Raising a lower bound a few operators at a time: 7 electrons in 6 orbitals of the radical C=C(C)O[S] with its H6–C1–C2–O dihedral at 150°

The radical C₃H₅OS (SMILES C=C(C)O[S], with its heavy atoms numbered from the left), turned about its C1–C2 bond so that the dihedral H6–C1–C2–O is 150° (from 180°). Bond lengths in Å: C1–C2 1.34; C2–O 1.36. We keep 7 electrons in 6 localized ROHF/6-31G orbitals of the doublet, and freeze the other 40. Filled in the mean field: 1 = σ(C2–O), 2 = p(O), 3 = π(C1–C2). Half filled: 4 = p(S). Empty: 5 = π*(C1–C2), 6 = σ*(C2–O).

Let a_p and b_p remove an up and a down electron from orbital p, and E_pq = a_p†a_q + b_p†b_q. Then H = Σ h_pq E_pq + ½ Σ (pq|rs) (E_pq E_rs − δ_qr E_ps) is defined by these rounded integrals, with h_pq = h_qp and (pq|rs) = (qp|rs) = (rs|pq). Any others are set to zero. That can drop small repulsion integrals, apart from their mean field, which we add to h. With that and the rounding, this H is only a model of the active space. Energies are in millihartree.
h11 = −3997, h22 = −3236, h33 = −2211, h44 = −1956, h55 = −2075, h66 = −2660, h12 = −4, h13 = −47, h16 = 299, h23 = −142, h24 = 372, h25 = −164, h34 = 26, h35 = 337, h45 = 83, h56 = −2
(11|11) = 826, (11|22) = 603, (11|33) = 348, (11|44) = 293, (11|55) = 408, (11|66) = 711, (22|22) = 658, (22|33) = 262, (22|44) = 339, (22|55) = 306, (22|66) = 520, (33|33) = 443, (33|44) = 181, (33|55) = 454, (33|66) = 385, (44|44) = 439, (44|55) = 192, (44|66) = 265, (55|55) = 495, (55|66) = 451, (66|66) = 693
(12|12) = 53, (13|13) = 10, (14|14) = 8, (15|15) = 14, (16|16) = 178, (24|24) = 65, (25|25) = 28, (26|26) = 22, (34|34) = 14, (35|35) = 133, (36|36) = 14, (45|45) = 9, (56|56) = 27
(11|13) = 8, (11|16) = −99, (11|23) = 30, (11|24) = −121, (11|25) = 45, (11|35) = −103, (11|45) = −27, (11|56) = −16, (22|16) = −146, (22|23) = 9, (22|24) = −122, (22|25) = 86, (22|34) = −12, (22|35) = −56, (22|45) = −40, (22|56) = −12, (33|16) = 60, (33|23) = 13, (33|24) = −34, (33|25) = −29, (33|34) = 38, (33|45) = 22, (44|16) = −43, (44|23) = −8, (44|24) = 39, (44|25) = 25, (44|34) = −41, (44|35) = −24, (44|45) = −22, (55|16) = 66, (55|23) = 18, (55|24) = −46, (55|25) = −27, (55|34) = 35, (55|35) = −29, (55|45) = 17, (66|16) = −20, (66|23) = 31, (66|24) = −99, (66|25) = 23, (66|34) = 8, (66|35) = −118, (66|45) = −19, (66|56) = −8
(12|13) = 11, (12|14) = −20, (12|26) = −25, (12|36) = 10, (12|46) = 11, (12|56) = −20, (13|15) = −10, (13|36) = 11, (13|56) = −14, (14|26) = 10, (15|26) = −9, (15|36) = −12, (15|56) = 15, (16|23) = 11, (16|24) = 44, (16|25) = −52, (16|34) = 9, (16|35) = −34, (16|45) = 18, (23|35) = −22, (24|25) = −24, (24|34) = −12, (24|35) = 8, (25|45) = −12, (26|46) = −8, (34|35) = 17, (34|45) = 8, (35|45) = 20, (36|56) = −18

E₀ is the lowest energy of this finite-basis H for N↑ = 4 up and N↓ = 3 down electrons. Write u_p = a_p†a_p and d_p = b_p†b_p for the occupations. ⟨H⟩ is linear in the moments, the expectation values of normal-ordered products, which make up the reduced density matrices (RDMs). As H is real, we can take the state to be real, so that a product and its adjoint have the same moment. Minimizing ⟨H⟩ over all values of the moments that meet a chosen set of necessary conditions is a semidefinite program, and gives a lower bound (the variational 2-RDM method, or bootstrap).

The N-representability conditions that we impose are:
- Sum rules: ⟨(N↑ − 4)X⟩ = ⟨(N↓ − 3)X⟩ = 0, where X is 1, a_p†a_q or b_p†b_q.
- Box bounds: a product of occupations has a moment between 0 and 1, and any other moment is within ±0.5.
- ⟨A†A⟩ ≥ 0 for each single operator A that is a product of one or two creators or annihilators.
- The square O†O has ⟨O†O⟩ ≥ 0 for every real combination O of the operators in a chosen basis, so that their moment matrix ⟨A†B⟩ is positive semidefinite. It has a block for each way of changing N↑ and N↓: a†a (with b†b and 1), a†b, b†a, aa, ba, bb, a†a†, a†b†, b†b†, a, b, a† and b†. Complete blocks give the P (pair), Q (hole pair) and G (particle–hole) conditions.

This H is small enough to diagonalize, so we do that first. To make a trial state, we take the main kets of the exact lowest state, and optimize and round their amplitudes. This trial state, which we don't normalize, gives an upper bound. In its kets, pq creates the singlet pair a_p†b_q† + a_q†b_p†, pp creates a_p†b_p†, and a lone p creates a_p†.
ψ = 500|11 22 33 4⟩ − 94|11 22 55 4⟩ − 36|22 33 66 4⟩ + 18|11 22 44 5⟩ + 18|11 22 55 3⟩ + 17|11 22 45 3⟩ − 12|11 33 44 5⟩ + 10|16 25 33 4⟩ − 9|11 33 44 2⟩ − 9|11 33 55 4⟩ + 9|16 33 44 2⟩ − 8|11 23 55 4⟩ + 7|11 22 33 5⟩ + 7|22 55 66 4⟩ − 6|11 22 56 4⟩ − 6|11 33 66 4⟩ − 6|13 22 56 4⟩ + 5|11 24 33 5⟩ − 5|11 33 55 2⟩ + 5|11 35 44 2⟩ − 5|16 22 33 5⟩ − 4|12 33 44 6⟩ − 3|11 22 66 4⟩ + 3|11 44 55 2⟩ − 3|12 33 56 4⟩ − 3|13 22 55 4⟩ + 3|16 22 35 4⟩ − 3|22 33 55 4⟩ + 2|11 22 35 4⟩ − 2|11 33 66 2⟩ − 2|11 44 55 3⟩ + 2|16 22 33 4⟩ + 2|16 22 44 3⟩ + 2|16 33 44 5⟩ + 2|16 33 55 4⟩ − 2|16 44 55 2⟩ − 2|25 33 66 4⟩ + |16 23 55 4⟩
Its energy is U ≈ −12701.869, and its correlation energy, counted from its first ket, is 50. The orbitals hold 1.99, 1.99, 1.92, 1.00, 0.08 and 0.02 electrons. By the gap we mean U minus the lower bound, and by a gain or loss a rise or fall of the lower bound. We also solve with complete blocks beforehand, and use that bound and E₀ to judge our progress and decide when to stop.

We start from 66 operators, and add 46 by a quick search that, after each solve, takes the candidate with the highest estimated gain per operator. That gives this basis:
Complete blocks: a†a†, a†b†, b†b†
Block a†a: a1†a6, u3, a3†a5, a3†a6, a4†a5, a5†a2, a5†a3, u5, a5†a6, a6†a1, a6†a5, b1†b5, b1†b6, d2, b2†b5, b2†b6, d3, b3†b5, b3†b6, b4†b2, b4†b3, d4, b4†b5, b4†b6, b5†b3, d5, b5†b6, b6†b1, b6†b5
Block a†b: a1†b6, a2†b4, a2†b5, a3†b6, a5†b2, a5†b4, a5†b5, a5†b6, a6†b6
Block b†a: b2†a6, b3†a6, b4†a6, b5†a6
Block ba: b6a1, b3a3, b4a3, b5a5
The bound is then −12737.1.

At each step we look for single operators or small groups that would rule out the current minimizer, and shortlist them, mainly by cheap estimates that use ψ. We try each candidate by solving again, and keep the one that raises the bound most per operator. Those that we show or work through are picked afterwards: the winner, and a sample that favours large gains and violations. Choices are made before rounding, and ties or very near ties are broken arbitrarily. Gains, losses and computed bounds follow from the rounded gaps, so a very small gain or loss shows as zero. Moments, matrix entries, weights and other diagnostics are each rounded from unrounded values, so they can disagree in the last digits, or show as zero when small. Numbers are computed in floating point unless they are called proved. Proved bounds are rounded outwards, and the windows between them come from the printed numbers, as do percentages. By the minimizer we mean the optimal moments, taken near their analytic centre if they aren't unique.

The dual solution is a certificate: it writes ⟨H⟩ as the bound plus nonnegative terms, such as weighted squares. A term's slack is its value in ψ, so the slacks add up to the gap and show where the bound, or ψ, falls short. In a tight certificate, an operator's square can therefore have a large weight only if the operator nearly annihilates ψ. A certificate's split into squares isn't unique, so squares that we quote in different places can come from different splits. If a square averages to −v at the minimizer, forcing it up to zero should raise the bound by about kv²/2, where k is its stiffness. A new operator often gains more than that, since it allows other squares too. One extra solve gives the stiffness of every square: 1/k = gᵀ(∇²Φ)⁻¹g, where g is the gradient of that average with respect to the independent moments, and Φ = −μ Σ log det is the interior-point solver's barrier, summed over the blocks and scalar inequalities, at the central path's point with μ = gap/200.

Step 1. The gap is 35.2. We try 29 candidates, and show 10.
Slack in each block or other part of the certificate, leaving out any that rounds to zero: box bounds 0.1, single operators 0.2, a†a 11.0, a†b 1.1, b†a 1.6, ba 0.4, a†a† 1.7, a†b† 14.5, b†b† 4.6.
The off-diagonal moments that lower the minimizer's energy most, relative to ψ, are ⟨b3†b5⟩ = −0.061 (−0.030 in ψ; coefficient 674 in ⟨H⟩, counting every term with this moment), ⟨a1†b1†b6a6⟩ = −0.11 (−0.07 in ψ; coefficient 356 in ⟨H⟩) and ⟨u2b2†b4⟩ = 0.06 (0.02 in ψ; coefficient −244 in ⟨H⟩).
add | lowest eigenvector of the enlarged matrix | eigenvalue −v | eigenvector's square in ψ | k | kv²/2 | gain
u4 | 0.5 u4 + 0.5 b5†b6 − 0.3 d5 + 0.3 b6†b5 + … | −0.040 | 0.010 | 290 | 0.2 | 1.4
a4†a6 | 0.7 a4†a6 + 0.5 b6†b5 − 0.3 b4†b6 + 0.3 b5†b6 + … | −0.12 | 0.011 | 21 | 0.2 | 0.6
a6†a3 | 0.7 b1†b5 − 0.5 b3†b6 + 0.3 b2†b6 − 0.1 a6†a3 + … | −0.010 | 0.014 | 3100 | 0.2 | 0.5
b2†b4 | 0.6 b2†b4 + 0.4 b3†b5 − 0.3 b2†b5 + 0.3 a1†a6 + … | −0.023 | 0.015 | 1000 | 0.3 | 1.7
b5†b2 | 0.6 b1†b6 + 0.5 a1†a6 + 0.5 a4†a5 − 0.1 b5†b2 + … | −0.019 | 0.020 | 5100 | 0.9 | 4.0
b5†b4 | 0.7 b5†b4 + 0.5 b1†b6 + 0.4 a1†a6 + 0.4 a4†a5 + … | −0.11 | 0.012 | 260 | 1.6 | 2.7
a4†b5 | 0.7 a4†b5 − 0.5 a5†b4 − 0.4 a6†b6 + 0.08 a5†b2 + … | −0.087 | 0.0058 | 51 | 0.2 | 1.6
b4a4 | 0.7 b5a5 + 0.7 b4a4 + 0.2 b4a3 + 0.1 b3a3 + … | −0.053 | 0.0029 | 620 | 0.9 | 1.1
b6a6 | 0.7 b6a6 + 0.5 b5a5 + 0.4 b4a3 + 0.2 b3a3 + … | −0.041 | 0.0083 | 130 | 0.1 | 0.8
b4b1, b6b5 | 0.8 b6b5 − 0.6 b4b1 | −0.054 | 0.0025 | 280 | 0.4 | 0.5
We keep b5†b2, which moves an electron from p(O) to π*(C1–C2).

Step 2. The gap is 31.2. We try 29 candidates, and show 9.
Terms with most slack, taking at most one from each block: the square of a1†a6 + 0.93 b1†b6 − 0.44 d2 + 0.26 a4†a5 + … with weight 309 has 5; the square of a1†b1† + 0.67 a2†b2† − 0.61 a3†b1† − 0.6 a1†b3† + … with weight 77 has 3.6; the square of b1†b4† − 0.57 b1†b2† − 0.28 b1†b5† − 0.25 b2†b6† + … with weight 109 has 2.5.
The minimizer has ⟨a4†b4†b5a5⟩ = −0.052 (0.00 in ψ; coefficient 18 in ⟨H⟩), ⟨u4d4⟩ = 0.001 and ⟨u5d5⟩ = 0.04. For O = b4a4 + 0.7 b5a5,
⟨O†O⟩ = ⟨u4d4⟩ + 0.49⟨u5d5⟩ + 1.4⟨a4†b4†b5a5⟩ = 0.001 + 0.020 − 0.073 = −0.052, against 0.021 in ψ.
Adding b4a4 would give the enlarged matrix the lowest eigenvalue −0.052, whose eigenvector's square has stiffness 590, which suggests a gain of 0.8. It gains 0.9.
Other candidates:
add | eigenvector | −v | in ψ | k | kv²/2 | gain
a4†a6 | 0.7 a4†a6 + 0.5 b6†b5 − 0.4 b4†b6 + 0.1 b5†b6 + … | −0.13 | 0.013 | 18 | 0.2 | 0.7
b1†b4 | 0.7 b1†b4 − 0.6 a5†a6 − 0.2 a6†a5 − 0.1 a3†a6 + … | −0.046 | 0.0051 | 190 | 0.2 | 0.3
b5†b4 | 0.7 b5†b4 + 0.5 b1†b6 + 0.5 a1†a6 + 0.2 a4†a5 + … | −0.15 | 0.007 | 320 | 3.6 | 5.0
b6†b4 | 0.7 b1†b5 − 0.7 b6†b4 − 0.2 a3†a6 + 0.05 a5†a6 + … | −0.10 | 0.003 | 290 | 1.5 | 2.0
a1†b5, a6†b4 | 0.7 a6†b4 − 0.7 a1†b5 − 0.2 a3†b6 − 0.08 a6†b6 + … | −0.10 | 0.003 | 240 | 1.2 | 1.3
a4†b4 | 0.7 a6†b6 + 0.6 a4†b4 + 0.3 a2†b4 + 0.2 a5†b5 + … | −0.052 | 0.0015 | 27 | <0.1 | 0.4
a4†b5 | 0.7 a4†b5 − 0.6 a5†b4 − 0.3 a6†b6 − 0.1 a2†b5 + … | −0.062 | 0.0038 | 120 | 0.2 | 1.1
b5†a1 | b4†a6 − 0.1 b5†a1 − 0.06 b5†a6 − 0.05 b3†a6 + … | −0.011 | 0.020 | 3900 | 0.2 | 0.7
We keep b5†b4, which moves an electron from p(S) to π*(C1–C2).

Step 3. The gap is 26.21. We try 29 candidates, and show 7.
Off the diagonal, the energy is lowered most by ⟨b3†b5⟩ = −0.051 (−0.030 in ψ; coefficient 674 in ⟨H⟩), ⟨a1†b1†b6a6⟩ = −0.11 (−0.07 in ψ; coefficient 356 in ⟨H⟩) and ⟨d2a2†a5⟩ = −0.043 (−0.010 in ψ; coefficient 172 in ⟨H⟩).
The minimizer has ⟨a5†b5†b6a6⟩ = −0.018 (0.002 in ψ; coefficient 54 in ⟨H⟩), ⟨a3†b3†b6a6⟩ = −0.05 (−0.01 in ψ; coefficient 28 in ⟨H⟩), ⟨u3d3⟩ = 0.92, ⟨u5d5⟩ = 0.037, ⟨u6d6⟩ = 0.002 and ⟨a3†b3†b5a5⟩ = −0.18. For O = b5a5 + b6a6 + 0.2 b3a3,
⟨O†O⟩ = ⟨u5d5⟩ + ⟨u6d6⟩ + 0.04⟨u3d3⟩ + 2⟨a5†b5†b6a6⟩ + 0.4⟨a3†b3†b5a5⟩ + 0.4⟨a3†b3†b6a6⟩ = 0.037 + 0.002 + 0.037 − 0.036 − 0.072 − 0.020 = −0.052, against 0.0090 in ψ.
Adding b6a6 would give eigenvalue −0.028 and stiffness 930, so we expect 0.36. It gains 1.01.
Other candidates:
add | eigenvector | −v | in ψ | k | kv²/2 | gain
1 | 0.4 b3†b5 + 0.3 d3 + 0.3 d5 − 0.6 + … | −0.010 | 0.0042 | 16000 | 0.80 | 3.35
u1 | 0.5 u1 − 0.5 d3 − 0.4 b3†b5 − 0.3 b5†b4 + … | −0.012 | 0.0065 | 4600 | 0.33 | 1.40
a2†a5 | 0.8 a2†a5 − 0.3 b1†b6 − 0.3 a1†a6 − 0.2 a4†a5 + … | −0.024 | 0.011 | 2400 | 0.69 | 3.10
a2†a6 | 0.7 a2†a6 − 0.5 b6†b5 − 0.2 b3†b6 + 0.2 a3†a5 + … | −0.040 | 0.011 | 150 | 0.12 | 0.46
a4†a6 | 0.7 a4†a6 + 0.5 b6†b5 − 0.4 b4†b6 + 0.3 b5†b6 + … | −0.13 | 0.010 | 20 | 0.17 | 0.61
a4†b4 | 0.7 a6†b6 + 0.6 a4†b4 + 0.2 a2†b4 + 0.1 a3†b6 + … | −0.057 | 0.0017 | 23 | 0.04 | 0.18
We keep the constant.

Step 4. The gap is 22.86. We try 29 candidates, and show 11.
Slack by part: box bounds 0.1, single operators 0.2, a†a 7.0, a†b 0.7, b†a 1.5, ba 0.2, a†a† 1.7, a†b† 10.3, b†b† 1.2.
Terms with most slack: the square of b1†b6 + 0.92 a1†a6 + 0.47 d5 − 0.76 + … with weight 386 has 3.1; the square of a1†b1† + 0.88 a2†b2† + 0.72 a3†b3† − 0.36 a4†b2† + … with weight 119 has 2.6; the square of b4†a6 + 0.29 b2†a6 + 0.26 b3†a6 + 0.15 b5†a6 with weight 138 has 1.1.
(a) The minimizer has ⟨a4†b5†b6a6⟩ = −0.09 (0.00 in ψ; coefficient 0 in ⟨H⟩), ⟨u6⟩ = 0.03, ⟨d5⟩ = 0.04, ⟨u4u6⟩ = 0.02 and ⟨d5d6⟩ = 0.01. For O = a4†a6 + 0.9 b6†b5,
⟨O†O⟩ = [⟨u6⟩ − ⟨u4u6⟩] + 0.81[⟨d5⟩ − ⟨d5d6⟩] + 1.8⟨a4†b5†b6a6⟩ = 0.010 + 0.024 − 0.162 = −0.128, against 0.031 in ψ.
Adding a4†a6 would give eigenvalue −0.13 and stiffness 21, so we expect 0.18. It gains 0.66.
(b) The minimizer has ⟨a4†b3†b5a5⟩ = −0.11 (−0.03 in ψ; coefficient 40 in ⟨H⟩) and ⟨a4†b1†b6a5⟩ = −0.07 (−0.01 in ψ; coefficient 36 in ⟨H⟩). For A = b3†b5, B = b1†b6, C = a5†a3 and D = a5†a4,
⟨A†A⟩ = ⟨d5⟩ − ⟨d3d5⟩ = 0.044
⟨A†B⟩ = −⟨b1†b5†b6b3⟩ = −0.006, ⟨B†B⟩ = ⟨d6⟩ − ⟨d1d6⟩ = 0.015
⟨A†C⟩ = ⟨a3†b3†b5a5⟩ = −0.184, ⟨B†C⟩ = ⟨a3†b1†b6a5⟩ = 0.025, ⟨C†C⟩ = ⟨u3⟩ − ⟨u3u5⟩ = 0.91
⟨A†D⟩ = ⟨a4†b3†b5a5⟩ = −0.114, ⟨B†D⟩ = ⟨a4†b1†b6a5⟩ = −0.072, ⟨C†D⟩ = ⟨a3†a4⟩ − ⟨u5a3†a4⟩ = 0.00, ⟨D†D⟩ = ⟨u4⟩ − ⟨u4u5⟩ = 0.91
So O = A + 0.5B + 0.2C + 0.2D has ⟨O†O⟩ = −0.014, against 0.028 in ψ.
Adding a5†a4 would give eigenvalue −0.025 and stiffness 2900, so we expect 0.91. It gains 3.10.
(c) The minimizer has ⟨a1†b6†b4a5⟩ = 0.043 (0.00 in ψ; coefficient 0 in ⟨H⟩), ⟨u1d4⟩ = 0.035 (0.004 in ψ), ⟨d4⟩ = 0.04, ⟨d6⟩ = 0.015 and ⟨u5d6⟩ = 0.012. For O = a5†b6 + 0.9 a1†b4,
⟨O†O⟩ = [⟨d6⟩ − ⟨u5d6⟩] + 0.81[⟨d4⟩ − ⟨u1d4⟩] − 1.8⟨a1†b6†b4a5⟩ = 0.003 + 0.004 − 0.077 = −0.070, against 0.0065 in ψ.
Adding a1†b4 would give eigenvalue −0.038 and stiffness 110, so we expect 0.08. It gains 0.06. The new minimizer satisfies this square mainly by moving ⟨a1†b6†b4a5⟩ from 0.043 to 0.001.
Gains from other candidates: a1†a5 → 0.17; a2†a5 → 3.02; u4 → 2.48; u6 → 2.53; a4†b4 → 0.17; a4†b5 → 0.42; b3a4 → 0.90; b6a6 → 0.85.
We keep a5†a4, which moves an electron from p(S) to π*(C1–C2).

Step 5. The gap is 19.76. We try 30 candidates, and show 7.
(a) The minimizer has ⟨b2†b5†b4b3⟩ = 0.011 (−0.001 in ψ; coefficient −16 in ⟨H⟩) and ⟨d2d4⟩ = 0.021 (0.002 in ψ). For A = b3†b5, B = b2†b4 and C = a5†a3,
⟨A†A⟩ = ⟨d5⟩ − ⟨d3d5⟩ = 0.0471
⟨A†B⟩ = −⟨b2†b5†b4b3⟩ = −0.0111, ⟨B†B⟩ = ⟨d4⟩ − ⟨d2d4⟩ = 0.014
⟨A†C⟩ = ⟨a3†b3†b5a5⟩ = −0.187, ⟨B†C⟩ = ⟨a3†b2†b4a5⟩ = −0.019, ⟨C†C⟩ = ⟨u3⟩ − ⟨u3u5⟩ = 0.92
So O = A + 0.9B + 0.2C has ⟨O†O⟩ = −0.0064, against 0.0030 in ψ.
Adding b2†b4 would give eigenvalue −0.018 and stiffness 860, so we expect 0.14. It gains 1.54.
(b) The minimizer has ⟨u2u5⟩ = 0.067 (0.039 in ψ) and ⟨a1†a5†a6a2⟩ = −0.004 (0.003 in ψ; coefficient 64 in ⟨H⟩). For A = a1†a6, B = a2†a5, C = b4†b2 and D = b6†b1,
⟨A†A⟩ = ⟨u6⟩ − ⟨u1u6⟩ = 0.0154
⟨A†B⟩ = −⟨a1†a5†a6a2⟩ = 0.0037, ⟨B†B⟩ = ⟨u5⟩ − ⟨u2u5⟩ = 0.0081
⟨A†C⟩ = ⟨a1†b2†b4a6⟩ = −0.041, ⟨B†C⟩ = ⟨a2†b2†b4a5⟩ = 0.057, ⟨C†C⟩ = ⟨d2⟩ − ⟨d2d4⟩ = 0.96
⟨A†D⟩ = ⟨a1†b1†b6a6⟩ = −0.096, ⟨B†D⟩ = ⟨a2†b1†b6a5⟩ = 0.034, ⟨C†D⟩ = −⟨b1†b4†b6b2⟩ = 0.00, ⟨D†D⟩ = ⟨d1⟩ − ⟨d1d6⟩ = 0.98
So O = A − B + 0.1C + 0.1D has ⟨O†O⟩ = −0.010, against 0.0060 in ψ.
Adding a2†a5 would give eigenvalue −0.017 and stiffness 5100, so we expect 0.74. It gains 2.64.
Gains from other candidates: a4†a6 → 0.36; u6 → 1.80; a4†b4 → 0.22; b1†a5 → 0.11; b3a4 → 0.20.
We keep a2†a5, which moves an electron from π*(C1–C2) to p(O). Since a2†a5 puts an electron into the nearly full p(O), it nearly annihilates ψ, and its square averages to only 0.0023 there. The new certificate has a2†a5 in the square of b1†b6 + 0.86 a1†a6 − 0.31 a2†a5 − 0.68 + …, with weight 367.

Step 6. The gap is 17.12. We try 29 candidates, and show 10.
Off the diagonal, the energy is lowered most by ⟨a1†b1†b6a6⟩ = −0.096 (−0.071 in ψ; coefficient 356 in ⟨H⟩), ⟨u2b2†b4⟩ = 0.037 (0.018 in ψ; coefficient −244 in ⟨H⟩) and ⟨u1b2†b4⟩ = 0.037 (0.018 in ψ; coefficient −242 in ⟨H⟩).
add | eigenvector | −v | in ψ | k | kv²/2 | gain
u2 | 0.5 u2 − 0.5 b1†b6 + 0.4 b2†b5 − 0.3 + … | −0.0035 | 0.0022 | 12000 | 0.07 | 0.70
a4†a6 | 0.7 a4†a6 − 0.4 b4†b6 + 0.4 b5†b6 + 0.4 b6†b5 + … | −0.13 | 0.008 | 21 | 0.18 | 0.43
a5†a1 | 0.9 b3†b6 − 0.3 a6†a5 − 0.2 b1†b5 − 0.1 a5†a1 + … | −0.0094 | 0.012 | 4300 | 0.19 | 0.37
u6 | 0.6 u6 − 0.4 b3†b5 − 0.3 b5†b6 − 0.3 d4 + … | −0.026 | 0.0075 | 410 | 0.14 | 1.87
b2†b4 | 0.7 b2†b4 + 0.5 b3†b5 + 0.2 a1†a6 + 0.2 b1†b6 + … | −0.018 | 0.0034 | 1200 | 0.19 | 1.25
b5†b1 | 0.9 a3†a6 − 0.3 b2†b6 − 0.2 b6†b5 − 0.07 b5†b1 + … | −0.0047 | 0.0052 | 8200 | 0.09 | 0.29
a4†b5 | 0.7 a4†b5 − 0.7 a6†b6 − 0.08 a5†b4 − 0.07 a3†b6 + … | −0.068 | 0.0018 | 26 | 0.06 | 0.38
a6†b1 | 0.8 a1†b6 + 0.5 a2†b4 − 0.2 a5†b6 − 0.09 a6†b1 + … | −0.0066 | 0.0019 | 4400 | 0.10 | 0.21
b1†a5 | 0.7 b4†a6 + 0.7 b1†a5 + 0.07 b3†a6 − 0.04 b5†a6 + … | −0.037 | 0.0045 | 150 | 0.10 | 0.09
b6a6 | 0.7 b6a6 + 0.7 b5a5 + 0.2 b3a3 + 0.09 b6a1 + … | −0.024 | 0.0054 | 1500 | 0.43 | 0.88
We keep u6, which counts the up electrons in σ*(C2–O).

Step 7. The gap is 15.25. We try 31 candidates, and show 7.
Slack by part: box bounds 0.1, single operators 0.2, a†a 4.8, a†b 0.3, b†a 0.6, ba 0.1, a†a† 0.6, a†b† 7.4, b†b† 1.2.
Terms with most slack: the square of a1†b1† + 0.9 a2†b2† + 0.8 a3†b3† − 0.46 a1†b3† + … with weight 90 has 2.2; the square of b1†b6 + 0.95 a1†a6 + 0.44 d5 − 0.75 + … with weight 395 has 1.5; the square of b4†a6 + 0.56 b2†a6 + 0.29 b3†a6 − 0.11 b5†a6 with weight 74 has 0.6.
add | eigenvector | −v | in ψ | k | kv²/2 | gain
a4†a6 | 0.7 a4†a6 + 0.5 b5†b6 − 0.4 b4†b6 + 0.4 b6†b5 + … | −0.11 | 0.007 | 40 | 0.24 | 0.49
b1†b4 | 0.7 a5†a6 − 0.7 b1†b4 + 0.1 b6†b5 − 0.09 a3†a6 + … | −0.030 | 0.0049 | 130 | 0.06 | 0.10
b2†b4 | 0.7 b2†b4 + 0.5 b3†b5 + 0.2 d3 + 0.2 a1†a6 + … | −0.016 | 0.0030 | 2100 | 0.27 | 1.22
a4†b5 | 0.7 a4†b5 − 0.7 a6†b6 − 0.05 a5†b4 + 0.04 a1†b6 + … | −0.073 | 0.0018 | 43 | 0.11 | 0.32
b1†a5 | 0.7 b4†a6 + 0.7 b1†a5 + 0.1 b3†a6 + 0.09 b2†a6 + … | −0.030 | 0.0044 | 130 | 0.06 | 0.06
b6a4, b4a6 | 0.7 b4a6 − 0.7 b6a4 + 0.05 b4a3 + … | −0.048 | 0.0040 | 32 | 0.04 | 0.05
b4a5 | 0.8 b6a1 − 0.6 b4a5 + 0.06 b5a5 + … | −0.022 | 0.0021 | 140 | 0.03 | 0.05
We keep b2†b4, which moves an electron from p(S) to p(O). Since b2†b4 puts an electron into the nearly full p(O), it nearly annihilates ψ, and its square averages to only 0.0022 there.

Step 8. The gap is 14.03. We try 30 candidates, and show 6.
add | eigenvector | −v | in ψ | k | kv²/2 | gain
u1 | 0.5 u1 − 0.4 b3†b5 + 0.4 u6 − 0.3 d3 + … | −0.0045 | 0.0013 | 17000 | 0.17 | 0.76
u4 | 0.5 b3†b5 + 0.4 u4 + 0.3 b1†b6 − 0.2 + … | −0.0041 | 0.0022 | 11000 | 0.09 | 0.81
a4†a6 | 0.7 a4†a6 + 0.4 b5†b6 + 0.4 b6†b5 − 0.4 b4†b6 + … | −0.12 | 0.008 | 37 | 0.27 | 0.53
a4†b4 | 0.7 a6†b6 + 0.7 a4†b4 + 0.1 a2†b4 − 0.04 a2†b5 + … | −0.054 | 0.0018 | 32 | 0.05 | 0.11
a4†b5 | 0.7 a4†b5 − 0.7 a6†b6 + 0.05 a1†b6 − 0.05 a5†b4 + … | −0.072 | 0.0019 | 41 | 0.11 | 0.34
a4†b6, a6†b5 | 0.8 a4†b6 − 0.6 a6†b5 + 0.09 a5†b6 − 0.05 a6†b6 + … | −0.073 | 0.015 | 25 | 0.07 | 0.27
We keep u4, which counts the up electrons in p(S). The new certificate has u4 in the square of a1†a6 + 0.73 b1†b6 + 0.37 u4 − 1.56 + …, with weight 239.

Step 9. The gap is 13.22. We try 30 candidates, and show 9.
(a) The minimizer has ⟨a3†b4†b3a6⟩ = 0.013 (0.000 in ψ; coefficient 0 in ⟨H⟩) and ⟨a5†b4†b3a6⟩ = 0.013 (0.000 in ψ; coefficient 0 in ⟨H⟩). For A = a3†a6, B = b3†b4 and C = a5†a6,
⟨A†A⟩ = ⟨u6⟩ − ⟨u3u6⟩ = 0.004
⟨A†B⟩ = ⟨a3†b4†b3a6⟩ = 0.013, ⟨B†B⟩ = ⟨d4⟩ − ⟨d3d4⟩ = 0.022
⟨A†C⟩ = −⟨u6a3†a5⟩ = 0.000, ⟨B†C⟩ = ⟨a5†b4†b3a6⟩ = 0.013, ⟨C†C⟩ = ⟨u6⟩ − ⟨u5u6⟩ = 0.008
So O = A − 0.8B + 0.7C has ⟨O†O⟩ = −0.013, against 0.0057 in ψ.
Adding b3†b4 would give eigenvalue −0.020 and stiffness 290, so we expect 0.06. It gains 1.07.
(b) The minimizer has ⟨a1†b3†b6a5⟩ = 0.10 (0.01 in ψ; coefficient −24 in ⟨H⟩) and ⟨d6a1†a5⟩ = −0.005 (0.000 in ψ; coefficient 0 in ⟨H⟩). For A = a1†b6, B = a5†b6 and C = a5†b3,
⟨A†A⟩ = ⟨d6⟩ − ⟨u1d6⟩ = 0.0092
⟨A†B⟩ = −⟨d6a1†a5⟩ = 0.0050, ⟨B†B⟩ = ⟨d6⟩ − ⟨u5d6⟩ = 0.004
⟨A†C⟩ = −⟨a1†b3†b6a5⟩ = −0.097, ⟨B†C⟩ = ⟨b3†b6⟩ − ⟨u5b3†b6⟩ = −0.003, ⟨C†C⟩ = ⟨d3⟩ − ⟨u5d3⟩ = 0.94
So O = A − 0.6B + 0.1C has ⟨O†O⟩ = −0.0050, against 0.015 in ψ.
Adding a5†b3 would give eigenvalue −0.0061 and stiffness 5500, so we expect 0.10. It gains 0.20.
Gains from other candidates: a4†a1 → 0.23; b1†b3 → 0.43; b2†b3 → 0.49; a1†b4 → 0.06; a4†b5 → 0.25; b1†a5 → 0.06; b3a4 → 0.16.
We keep b3†b4, which moves an electron from p(S) to π(C1–C2).

Step 10. The gap is 12.15. We try 29 candidates, and show 12.
(a) The minimizer has ⟨a5†b4†b1a6⟩ = 0.033 (0.000 in ψ; coefficient 0 in ⟨H⟩), ⟨u6⟩ = 0.012, ⟨d4⟩ = 0.022, ⟨u5u6⟩ = 0.004 and ⟨d1d4⟩ = 0.013. For O = a5†a6 − b1†b4,
⟨O†O⟩ = [⟨u6⟩ − ⟨u5u6⟩] + [⟨d4⟩ − ⟨d1d4⟩] − 2⟨a5†b4†b1a6⟩ = 0.008 + 0.009 − 0.066 = −0.049, against 0.0076 in ψ.
Adding b1†b4 would give eigenvalue −0.028 and stiffness 160, so we expect 0.06. It gains 0.11.
(b) The minimizer has ⟨a4†b5†b6a6⟩ = −0.074 (0.00 in ψ; coefficient 0 in ⟨H⟩), ⟨d5⟩ = 0.04, ⟨u4u6⟩ = 0.01 and ⟨d5d6⟩ = 0.00. For O = a4†a6 + 0.8 b6†b5,
⟨O†O⟩ = [⟨u6⟩ − ⟨u4u6⟩] + 0.64[⟨d5⟩ − ⟨d5d6⟩] + 1.6⟨a4†b5†b6a6⟩ = 0.002 + 0.026 − 0.118 = −0.090, against 0.024 in ψ.
Adding a4†a6 would give eigenvalue −0.093 and stiffness 37, so we expect 0.16. It gains 0.33.
(c) The minimizer has ⟨a3†b4†b6a6⟩ = 0.047 (0.00 in ψ; coefficient 0 in ⟨H⟩), ⟨u3d4⟩ = 0.01 and ⟨u6d6⟩ = 0.01. For O = b4a3 − b6a6,
⟨O†O⟩ = ⟨u3d4⟩ + ⟨u6d6⟩ − 2⟨a3†b4†b6a6⟩ = 0.010 + 0.010 − 0.094 = −0.074, against 0.0086 in ψ.
Adding b6a6 would give eigenvalue −0.043 and stiffness 40, so we expect 0.04. It gains 0.63.
Gains from other candidates: a5†a1 → 0.50; a6†a3 → 0.58; d1 → 0.39; b1†b3 → 0.53; a4†b5 → 0.23; a4†b6 and a6†b5 → 0.19; a5†b3 → 0.25; a6†b4 → 0.04; b1†a5 → 0.06.
We keep b6a6, which takes a pair from σ*(C2–O). The new certificate has b6a6 in the square of b5a5 + 0.43 b6a6 + 0.21 b3a3 + 0.21 b6a1 + …, with weight 68, and its cross terms with b6a6 supply 12 of the coefficient 28 of ⟨a3†b3†b6a6⟩ in ⟨H⟩.

Step 11. The gap is 11.52. We try 29 candidates, and show 10.
(a) The minimizer has ⟨a4†b5†b6a6⟩ = −0.072 (0.00 in ψ; coefficient 0 in ⟨H⟩), ⟨u6⟩ = 0.01, ⟨d5⟩ = 0.04, ⟨u4u6⟩ = 0.01 and ⟨d5d6⟩ = 0.00. For O = a4†a6 + 0.8 b6†b5,
⟨O†O⟩ = [⟨u6⟩ − ⟨u4u6⟩] + 0.64[⟨d5⟩ − ⟨d5d6⟩] + 1.6⟨a4†b5†b6a6⟩ = 0.000 + 0.026 − 0.115 = −0.089, against 0.024 in ψ.
Adding a4†a6 would give eigenvalue −0.093 and stiffness 48, so we expect 0.21. It gains 0.33.
(b) The minimizer has ⟨a3†b1†b5a6⟩ = 0.07 (0.01 in ψ; coefficient −24 in ⟨H⟩) and ⟨a5†b1†b5a6⟩ = −0.012 (0.000 in ψ; coefficient 30 in ⟨H⟩). For A = b1†b5, B = b3†b6, C = a6†a5 and D = a6†a3,
⟨A†A⟩ = ⟨d5⟩ − ⟨d1d5⟩ = 0.0046
⟨A†B⟩ = −⟨b1†b6†b5b3⟩ = −0.0028, ⟨B†B⟩ = ⟨d6⟩ − ⟨d3d6⟩ = 0.009
⟨A†C⟩ = ⟨a5†b1†b5a6⟩ = −0.0119, ⟨B†C⟩ = ⟨a5†b3†b6a6⟩ = 0.016, ⟨C†C⟩ = ⟨u5⟩ − ⟨u5u6⟩ = 0.052
⟨A†D⟩ = ⟨a3†b1†b5a6⟩ = 0.068, ⟨B†D⟩ = ⟨a3†b3†b6a6⟩ = −0.040, ⟨C†D⟩ = ⟨a3†a5⟩ − ⟨u6a3†a5⟩ = 0.019, ⟨D†D⟩ = ⟨u3⟩ − ⟨u3u6⟩ = 0.95
So O = A − 0.5B + 0.4C − 0.1D has ⟨O†O⟩ = −0.0076, against 0.014 in ψ.
Adding a6†a3 would give eigenvalue −0.0087 and stiffness 6400, so we expect 0.24. It gains 0.47.
Gains from other candidates: u1 → 0.40; a5†a1 → 0.47; b1†b3 → 0.34; a5†b3 → 0.27; b1†a5 → 0.06; b1a1 → 0.25; b2a2 → 0.16; b5a4 → 0.10.
We keep a6†a3, which moves an electron from π(C1–C2) to σ*(C2–O).

Step 12. The gap is 11.05. We try 29 candidates.
Terms with most slack: the square of a2†b2† − 0.84 a1†b3† + 0.77 a1†b1† − 0.54 a1†b2† + … with weight 66 has 1.5; the square of a1†a6 + 0.98 b1†b6 + 0.46 u5 + 0.42 u3 + … with weight 347 has 0.9.
Off the diagonal, the energy is lowered most by ⟨a1†b1†b6a6⟩ = −0.084 (−0.071 in ψ; coefficient 356 in ⟨H⟩), ⟨u2b2†b5⟩ = −0.014 (0.000 in ψ; coefficient 172 in ⟨H⟩) and ⟨a1†b3†b6a5⟩ = 0.10 (0.01 in ψ; coefficient −24 in ⟨H⟩).
As a check, we then solve for each operator not yet in block a†a, with these gains: u1 → 0.39; a1†a2 → 0.02; a1†a3 → 0.10; a1†a4 → 0.03; a1†a5 → 0.16; a2†a1 → 0.12; u2 → 0.39; a2†a3 → 0.08; a2†a4 → 0.18; a2†a6 → 0.28; a3†a1 → 0.09; a3†a2 → 0.14; a3†a4 → 0.24; a4†a1 → 0.20; a4†a2 → 0.41; a4†a3 → 0.14; a4†a6 → 0.36; a5†a1 → 0.56; a6†a2 → 0.12; a6†a4 → 0.11; d1 → 0.27; b1†b2 → 0.05; b1†b3 → 0.42; b1†b4 → 0.09; b2†b1 → 0.08; b2†b3 → 0.15; b3†b1 → 0.13; b3†b2 → 0.17; b4†b1 → 0.02; b5†b1 → 0.22; b6†b2 → 0.06; b6†b3 → 0.11; b6†b4 → 0.02; d6 → 0.27.
The best of these is also the best of our candidates. We keep a5†a1, which moves an electron from σ(C2–O) to π*(C1–C2).

Step 13. The gap is 10.49. We try 29 candidates, and show 6.
Slack by part: box bounds 0.2, single operators 0.5, a†a 3.8, a†b 0.2, ba 0.3, a†a† 0.5, a†b† 4.4, b†b† 0.6.
add | eigenvector | −v | in ψ | k | kv²/2 | gain
a4†a6 | 0.7 a4†a6 + 0.4 b6†b5 − 0.4 b4†b6 + 0.3 b5†b6 + … | −0.10 | 0.009 | 53 | 0.27 | 0.36
b1†b3 | 0.8 b1†b3 + 0.4 b4†b6 − 0.3 b1†b5 − 0.2 b5†b6 + … | −0.0074 | 0.0065 | 6800 | 0.19 | 0.57
b1†b4 | 0.7 b1†b4 − 0.7 a5†a6 − 0.1 a6†a5 − 0.07 b1†b5 + … | −0.031 | 0.0047 | 150 | 0.07 | 0.11
a1†b1 | 0.6 a1†b1 − 0.5 a5†b5 + 0.4 a5†b4 + 0.4 a6†b6 + … | −0.0039 | 0.0019 | 17000 | 0.13 | 0.24
b1a1 | 0.8 b6a6 + 0.6 b5a5 + 0.2 b6a1 + 0.07 b1a1 + … | −0.0031 | 0.0017 | 25000 | 0.12 | 0.13
b6b1, b5b3 | 0.7 b6b1 − 0.7 b5b3 | −0.0034 | 0.0010 | 25000 | 0.14 | 0.32
We keep b1†b3, which moves an electron from π(C1–C2) to σ(C2–O).

Step 14. The gap is 9.92. We try 29 candidates, and show 9.
(a) The minimizer has ⟨b1†b6†b5b3⟩ = 0.0021 (0.0002 in ψ; coefficient −4 in ⟨H⟩), ⟨d3d5⟩ = 0 (0.0020 in ψ) and ⟨d1d6⟩ = 0. For O = b6b1 − b5b3,
⟨O†O⟩ = ⟨d1d6⟩ + ⟨d3d5⟩ − 2⟨b1†b6†b5b3⟩ = 0.0000 + 0.0000 − 0.0042 = −0.0042, against 0.0020 in ψ.
Adding b6b1 and b5b3 would give eigenvalue −0.0021 and stiffness 33000, so we expect 0.07. They gain 0.12.
(b) The minimizer has ⟨a4†b5†b6a6⟩ = −0.079 (0.00 in ψ; coefficient 0 in ⟨H⟩), ⟨u6⟩ = 0.01, ⟨d5⟩ = 0.04, ⟨u4u6⟩ = 0.01 and ⟨d5d6⟩ = 0.00. For O = a4†a6 + 0.8 b6†b5,
⟨O†O⟩ = [⟨u6⟩ − ⟨u4u6⟩] + 0.64[⟨d5⟩ − ⟨d5d6⟩] + 1.6⟨a4†b5†b6a6⟩ = 0.000 + 0.026 − 0.126 = −0.100, against 0.024 in ψ.
Adding a4†a6 would give eigenvalue −0.10 and stiffness 52, so we expect 0.26. It gains 0.35.
(c) The minimizer has ⟨u5d4⟩ = 0.019 (0.003 in ψ) and ⟨b4†b5⟩ = 0.011 (0.006 in ψ; coefficient 166 in ⟨H⟩). For A = a1†b1, B = a5†b4 and C = a5†b5,
⟨A†A⟩ = ⟨d1⟩ − ⟨u1d1⟩ = 0.0031
⟨A†B⟩ = −⟨a1†b4†b1a5⟩ = −0.0026, ⟨B†B⟩ = ⟨d4⟩ − ⟨u5d4⟩ = 0.0008
⟨A†C⟩ = −⟨a1†b5†b1a5⟩ = 0.0040, ⟨B†C⟩ = ⟨b4†b5⟩ − ⟨u5b4†b5⟩ = 0.0010, ⟨C†C⟩ = ⟨d5⟩ − ⟨u5d5⟩ = 0.005
So O = A + B − 0.7C has ⟨O†O⟩ = −0.0059, against 0.0056 in ψ.
Adding a1†b1 would give eigenvalue −0.0042 and stiffness 15000, so we expect 0.13. It gains 0.23.
Gains from other candidates: u1 → 0.38; a2†a1 → 0.15; a4†a2 → 0.41; b2†b3 → 0.20; b5†b1 → 0.14; b5a4 → 0.13.
We keep a4†a2, which moves an electron from p(O) to p(S).

Step 15. The gap is 9.51. We try 29 candidates, and show 7.
add | eigenvector | −v | in ψ | k | kv²/2 | gain
u1 | 0.5 u1 − 0.5 d3 + 0.5 u6 − 0.2 b3†b5 + … | −0.0021 | 0.0010 | 39000 | 0.09 | 0.40
a4†a6 | 0.7 a4†a6 + 0.4 b4†b6 + 0.4 b6†b5 + 0.3 b5†b6 + … | −0.046 | 0.0082 | 30 | 0.03 | 0.12
a1†b1 | 0.6 a1†b1 − 0.6 a5†b5 + 0.4 a5†b4 + 0.3 a6†b6 + … | −0.0046 | 0.0020 | 16000 | 0.17 | 0.26
b5a3 | 0.7 b6a6 − 0.7 b5a3 + 0.2 b5a5 + 0.2 b6a1 + … | −0.0039 | 0.0045 | 4300 | 0.03 | 0.07
b3a4 | b5a5 + 0.2 b3a3 + 0.1 b6a6 + 0.04 b3a4 + … | −0.0017 | 0.0015 | 53000 | 0.08 | 0.13
b5a4 | 0.8 b6a6 + 0.6 b5a4 + 0.09 b4a3 + 0.08 b6a1 + … | −0.024 | 0.015 | 46 | 0.01 | 0.04
b6b1, b5b3 | 0.7 b6b1 − 0.7 b5b3 | −0.0018 | 0.0010 | 35000 | 0.06 | 0.11
We keep u1, which counts the up electrons in σ(C2–O). To see why d3 and u1 go together, note that d3|11 22 33 4⟩ = u1|11 22 33 4⟩. So this ket of ψ is annihilated by d3 − u1. Its square averages to 0.046 in ψ, against 1.0 for d3 alone. The new certificate has u1 in the square of a1†a6 − 0.64 u6 − 0.6 u1 + 0.44 d3 + …, with weight 339.

Step 16. The gap is 9.11. We try 30 candidates, and show 9.
add | eigenvector | −v | in ψ | k | kv²/2 | gain
b2†b3 | 0.8 b2†b3 − 0.3 d4 − 0.2 u1 + 0.2 b4†b5 + … | −0.0046 | 0.0038 | 7600 | 0.08 | 0.38
a2†a6 | 0.8 a2†a6 − 0.5 b6†b5 + 0.2 a3†a6 + 0.09 b1†b3 + … | −0.029 | 0.011 | 270 | 0.11 | 0.38
a4†a6 | 0.7 a4†a6 + 0.5 b4†b6 + 0.3 b6†b5 + 0.3 b5†b6 + … | −0.043 | 0.0067 | 29 | 0.03 | 0.12
d1 | 0.5 d3 − 0.5 d1 − 0.4 a3†a5 + 0.2 d5 + … | −0.0021 | 0.0023 | 23000 | 0.05 | 0.28
a1†b1 | 0.6 a1†b1 − 0.5 a5†b5 + 0.4 a5†b4 + 0.3 a6†b6 + … | −0.0050 | 0.0020 | 19000 | 0.24 | 0.35
a1†b5 | 0.7 a5†b4 − 0.7 a1†b5 − 0.2 a5†b5 + 0.05 a2†b4 + … | −0.013 | 0.0016 | 84 | 0.01 | 0.00
a2†b6, a6†b5 | 0.8 a2†b6 + 0.6 a6†b5 + 0.2 a3†b6 − 0.07 a5†b4 + … | −0.026 | 0.012 | 260 | 0.09 | 0.17
a4†b5 | 0.7 a4†b5 − 0.7 a6†b6 + 0.1 a1†b6 − 0.09 a3†b6 + … | −0.016 | 0.0018 | 36 | <0.01 | 0.05
b3a4 | b5a5 + 0.2 b3a3 + 0.2 b6a6 + 0.04 b3a4 + … | −0.0016 | 0.0016 | 55000 | 0.07 | 0.11
We keep b2†b3, which moves an electron from π(C1–C2) to p(O). The new certificate has b2†b3 in the square of b3†b5 − 0.98 b2†b3 + 0.95 u1 − 1.77 + …, with weight 74.

In tables, O combines the new operators, and perhaps some already in the basis, so that its square has a negative average at the minimizer.

Step 17, showing only what we keep:
step | gap | add | O | ⟨O†O⟩ | in ψ | gain
17 | 8.73 | a1†b1 | a1†b1 + 0.9 a5†b4 − 0.7 a5†b5 | −0.0085 | 0.0052 | 0.35

Step 18. The gap is 8.38. We try 30 candidates, and show 6.
Gains from some candidates: a2†a1 → 0.11; a2†a6 → 0.25; a4†a6 → 0.09; a6†b1 → 0.15; b4a2 → 0.12; b3a4 → 0.13.
A larger group can help where its members can't. So when progress is slow, we may also add many of a block's operators at once, and repeatedly drop those that the certificate needs least. Of the groups along the way that are small enough for one step (never over 14) and keep over 15% of the gain that the pruning starts with, we take the one that gains most per operator. Blocks that are hardly violated or lack fewer than four operators are left out. A dash means that the operators added gain too little to be worth pruning, or that pruning left no such group.
block | lowest eigenvalue if complete | missing operators | gain from all | group left by pruning | its gain | per operator
a†a | −0.052 | 29 | 3.15 | a1†a5, a2†a6, a3†a4, d1, b2†b1, b3†b1, b3†b2, b5†b1, b6†b3, d6 | 1.70 | 0.17
a†b | −0.046 | 26 | 2.45 | a3†b5, a5†b3, a6†b1 | 0.87 | 0.29
b†a | −0.017 | 32 | 0.73 | b1†a6, b3†a5, b5†a3, b6†a1 | 0.25 | 0.063
ba | −0.046 | 31 | 2.17 | b1a1, b2a2, b3a4 | 0.37 | 0.12
bb | −0.0021 | 15 | 0.17 | – | – | –
We keep a3†b5, a5†b3 and a6†b1.

Steps 19 to 29, showing only what we keep:
step | gap | add | O | ⟨O†O⟩ | in ψ | gain
19 | 7.51 | b1a1 | b6a6 + 0.8 b5a5 + 0.2 b3a3 + 0.1 b1a1 | −0.0078 | 0.0046 | 0.27
20 | 7.24 | a2†a6 | a2†a6 − 0.6 b6†b5 | −0.028 | 0.014 | 0.24
21 | 7.00 | d1 | (no short one found with round coefficients and a sizeable violation) | – | – | 0.21
22 | 6.79 | a1†a5 | a1†a5 − 0.6 b1†b3 + 0.6 b5†b4 | −0.0067 | 0.0051 | 0.18
23 | 6.61 | b5a3 | b6a6 − 0.9 b5a3 + 0.1 b1a1 | −0.011 | 0.0043 | 0.18
24 | 6.43 | a4†b5 | a4†b5 − a6†b6 | −0.040 | 0.0035 | 0.16
25 | 6.27 | a3†a1 | b4†b6 + 0.9 b1†b3 − 0.7 b3†b6 + 0.7 b5†b6 − 0.6 a3†a1 + 0.6 a5†a6 | −0.0086 | 0.026 | 0.15
26 | 6.12 | b6†b2 | a2†a6 − 0.5 a1†a5 − 0.5 a3†a6 + 0.5 b2†b6 + 0.05 b6†b2 | −0.0016 | 0.0017 | 0.13
27 | 5.99 | b6†b4 | a2†a6 − 0.9 b6†b4 | −0.034 | 0.0045 | 0.14
28 | 5.85 | a3†a4 | (no short one found with round coefficients and a sizeable violation) | – | – | 0.13
29 | 5.72 | b3a5 | b6a6 − 0.9 b3a5 + 0.1 b1a1 | −0.011 | 0.0039 | 0.11

At steps 21 and 29 we also tried adding many operators at once and pruning them, but got no better small group. With 31 operators added, the bound is −12707.48 and the gap is 5.61. We stop here to keep the program small.

To judge what completing one block would gain, we can add up kv²/2 over the negative eigenvectors that it would have at the last minimizer:
block | lowest eigenvalue | Σ kv²/2 | gain
a†a | −0.012 | 0.25 | 1.22
a†b | −0.011 | 0.08 | 0.83
b†a | −0.011 | 0.12 | 0.42
aa | 0.0011 | 0 | 0.00
ba | −0.0085 | 0.02 | 0.67
bb | −0.0013 | 0.02 | 0.07
Completing every block, which gives all of P, Q and G, would leave a gap of 3.13. Adding the T1 and T2 conditions as well, ⟨O†O + OO†⟩ ≥ 0 for every cubic O, would leave 0.454.

To see which of the first 18 choices still matter, we take each out of the final basis in turn:
operators | gain when added | loss if removed now
b5†b2 | 4.0 | 5.94
b5†b4 | 5.0 | 2.13
1 | 3.35 | 0.82
a5†a4 | 3.10 | 1.51
a2†a5 | 2.64 | 1.77
u6 | 1.87 | 1.05
b2†b4 | 1.22 | 2.19
u4 | 0.81 | 0.14
b3†b4 | 1.07 | 0.86
b6a6 | 0.63 | 0.79
a6†a3 | 0.47 | 0.29
a5†a1 | 0.56 | 0.16
b1†b3 | 0.57 | 0.43
a4†a2 | 0.41 | 0.23
u1 | 0.40 | 0.73
b2†b3 | 0.38 | 0.12
a1†b1 | 0.35 | 0.14
a3†b5, a5†b3, a6†b1 | 0.87 | 1.24

The sum-of-squares certificate for the conditions that we chose, rounded to rational numbers and verified in exact arithmetic, proves E₀ ≥ −12707.48. These are some of its main squares:
weight | operator | slack
817 | a1†a6 + 0.44 b1†b6 + 0.2 u5 + 0.2 u3 + … | 0.4
596 | b1†b6 + 0.29 d3 + 0.29 d5 − 0.76 + … | 0.2
432 | d5 + 0.91 d3 + 0.76 d4 − 1.57 + … | 0.4
270 | a1†b6 + 0.2 a1†b1 + 0.17 a6†b6 − 0.08 a6†b1 + … | 0.2
169 | b3†b5 + 0.68 a3†a5 − 0.23 u6 + 0.21 b5†b4 + … | 0.2
165 | a3†b5 − 0.19 a5†b3 + 0.11 a5†b5 + 0.09 a6†b6 + … | 0.1
Note that d3|11 22 33 4⟩ = |11 22 33 4⟩. So this ket of ψ is annihilated by d3 − 1. Its square averages to 0.039 in ψ, against 1.0 for d3 alone.

With the trial state, we have proved −12707.48 ≤ E₀ ≤ −12701.86, a window of 5.62, or 11% of ψ's correlation energy. Our earlier diagonalization gave E₀ ≈ −12702.29, so the lower bound is off by 5.19 and the upper by 0.43.